Effective mass along ∇x from the ground state's density, in a hexagonal lattice with plane group p6mm

In the infinite continuum, H = −∇² + (∇²√ρ)/√ρ has ground state √ρ, where

ρ = 1 − 0.15 C₁
C₁ = cos(3x − 2y) + cos(3x − y) + cos(2x − 3y) + cos(2x + y) + cos(x − 3y) + cos(x + 2y)

The coordinates are the phases of the reciprocal basis vectors, in which ∇² = ∂x² + ∂x∂y + ∂y². For small k along ∇x the lowest band is φ|k|². Bound φ = m/m*, which is also a mean-field condensate's superfluid fraction at this density.

Bounds are rounded outwards (lower ones down, upper ones up). Percentages come from the printed numbers.

For periodic u, the state √ρ exp(iκ(x + u)) has energy κ²J, where J = ⟨ρ|∇(x + u)|²⟩ is a mean over the cell. The best u is exact to order κ², so φ = min J. Subdivision and a term-by-term estimate prove 0.1 ≤ ρ ≤ 1.46, so φ ≥ 0.1. By Cauchy–Schwarz, any conserved current also gives a lower bound. A uniform one gives φ ≥ 1/⟨1/ρ⟩ ≥ 0.89. At fixed x, ρ averages to 1, so no u(x) improves on φ ≤ 1.

Any u has a residual r = ∇·ρ∇(x + u), and correcting it would lower J by exactly ⟨r (−∇·ρ∇)⁻¹ r⟩. Replacing ρ there by its extremes puts the minimum between J − R/0.1 and J − R/1.46, where R = ⟨r (−∇²)⁻¹ r⟩. These 18 waves are needed, with −∇²f = tf:

wave | t | mean square
f₁ = sin(3x − y) + sin(2x + y) | 7 | 1
f₂ = sin(3x − 2y) + sin(x + 2y) | 7 | 1
f₃ = sin(2x − 3y) − sin(x − 3y) | 7 | 1
f₄ = sin x | 1 | 1/2
f₅ = sin y + sin(x − y) | 1 | 1
f₆ = sin(2x − y) + sin(x + y) | 3 | 1
f₇ = sin(4x − 2y) + sin(2x + 2y) | 12 | 1
f₈ = sin 4x | 16 | 1/2
f₉ = sin 4y + sin(4x − 4y) | 16 | 1
f₁₀ = sin(5x − y) + sin(4x + y) | 21 | 1
f₁₁ = sin(5x − 4y) + sin(x + 4y) | 21 | 1
f₁₂ = sin(4x − 5y) − sin(x − 5y) | 21 | 1
f₁₃ = sin 5x | 25 | 1/2
f₁₄ = sin 5y + sin(5x − 5y) | 25 | 1
f₁₅ = sin(6x − 3y) + sin(3x + 3y) | 27 | 1
f₁₆ = sin(6x − 2y) + sin(4x + 2y) | 28 | 1
f₁₇ = sin(6x − 4y) + sin(2x + 4y) | 28 | 1
f₁₈ = sin(4x − 6y) − sin(2x − 6y) | 28 | 1

∇x·∇C₁ = −2.5 f₁ − 2 f₂ − 0.5 f₃. So u = 0 has r = 0.375 f₁ + 0.3 f₂ + 0.075 f₃ and R = 0.375²×1/7 + 0.3²×1/7 + 0.075²×1/7 ≈ 0.03375, giving 0.662 ≤ φ ≤ 0.977, which gains nothing from below. Next vary u in f₁, f₂ and f₃.

−∇·(C₁∇f₁) = (7/4) f₂ + (7/4) f₃ + (1/4) f₅ + 3 f₇ + 4 f₉ + (21/4) f₁₀ + (21/4) f₁₁ + (25/2) f₁₃ + (27/4) f₁₅ + 7 f₁₆
−∇·(C₁∇f₂) = (7/4) f₁ − (7/4) f₃ − (1/4) f₅ + (3/4) f₆ + 8 f₈ + (21/4) f₁₀ + (21/4) f₁₂ + (25/4) f₁₄ + (27/4) f₁₅ + 7 f₁₇
−∇·(C₁∇f₃) = (7/4) f₁ − (7/4) f₂ + (1/2) f₄ − (3/4) f₆ + 3 f₇ − 4 f₉ + (21/4) f₁₁ − (21/4) f₁₂ + (25/4) f₁₄ + 7 f₁₈

With coefficients c₁, c₂ and c₃, J = 1 − 0.75 c₁ − 0.6 c₂ − 0.15 c₃ + 7 c₁² − 0.525 c₁c₂ − 0.525 c₁c₃ + 7 c₂² + 0.525 c₂c₃ + 7 c₃². Near its minimum, u = 0.056 f₁ + 0.045 f₂ + 0.011 f₃ has J ≈ 0.9649 and
r = −0.0023 f₁ − 0.0031875 f₂ + 0.0008875 f₃ + 0.000825 f₄ + 0.0004125 f₅ + 0.003825 f₆ + 0.03015 f₇ + 0.054 f₈ + 0.027 f₉ + 0.0795375 f₁₀ + 0.0527625 f₁₁ + 0.026775 f₁₂ + 0.105 f₁₃ + 0.0525 f₁₄ + 0.1022625 f₁₅ + 0.0588 f₁₆ + 0.04725 f₁₇ + 0.01155 f₁₈.
Then R ≈ 0.00161 (its largest parts being 24% from f₁₅, 19% from f₁₀ and 14% from f₁₃), so 0.948 ≤ φ ≤ 0.964. The best u has the symmetry of ∇x·∇ρ, and all such waves up to a cutoff give:

symmetrized waves in u | J ≤ | φ ≥ | φ ≤ | width/(1 − φ) | time
8 with t ≤ 7 | 0.965 | 0.949 | 0.964 | 40% | 0.9 ms
19 with t ≤ 19 | 0.965 | 0.949 | 0.964 | 40% | 0.7 ms
42 with t ≤ 43 | 0.9629 | 0.9612 | 0.9628 | 4.3% | 0.9 ms
94 with t ≤ 100 | 0.96256 | 0.96241 | 0.96255 | 0.37% | 2 ms
207 with t ≤ 223 | 0.9625290 | 0.9625200 | 0.9625284 | 0.022% | 3 ms
435 with t ≤ 471 | 0.96252684 | 0.96252656 | 0.96252682 | 0.00069% | 12 ms

So 1.03893208 ≤ m*/m ≤ 1.03893237. Second order in ρ − 1 gives 1 − 0.03375, which is provably too high, by about 9.9% of 1 − φ.

Changing the modulation gives:

ρ | second order | certified φ
1 − 0.075 C₁ | 0.9916 | [0.9912, 0.9913]
1 + 0.075 C₁ | 0.9916 | [0.9916, 0.9917]